Pairing the squares of a quadratic Hamiltonian

A particle in the plane has coordinates x, y and momenta p, q, with [x, p] = [y, q] = i. Find the lowest energy E₀ of H = (p − 3y)² + (q − 2x)² + (3x + y + q)² + (2y)².

E₀ is rounded down, and the product state's energy is rounded up. Percentages come from the rounded numbers as printed.

Number the squared operators in order, with [Lⱼ, Lₖ] = icⱼₖ. Then Lⱼ² + Lₖ² ≥ |cⱼₖ|, the difference being (Lⱼ ± iLₖ)†(Lⱼ ± iLₖ). The pairings give
  c₁₂ = 2 − 3 = −1 and c₃₄ = −2: H ≥ 3
  c₁₃ = −3 − 3 = −6 and c₄₂ = 2: H ≥ 8
  c₁₄ = 0 and c₂₃ = −1: H ≥ 1

Rotating L₂, L₃ and L₄ keeps H, and turns the first pairing's bound into n·(e ± b) for any unit vector n, where e and b are the two columns above. A rotation of all four makes two pairs that commute with each other, so the best n is sharp. Here e + b = (−3, −4, −1) and e − b = (1, −8, 1), with squared lengths 26 and 66. So E₀ = √66 > 8.124.

With symmetrized products, H = 13x² + 6xy + 2xq + 14y² − 6yp + 2yq + p² + 2q². The best centred product state has √(13·1) + √(14·2 − 1²) = 3√3 + √13 < 8.802, which is 8.3% too high, while the best plain pairing, 8, is 1.5% too low.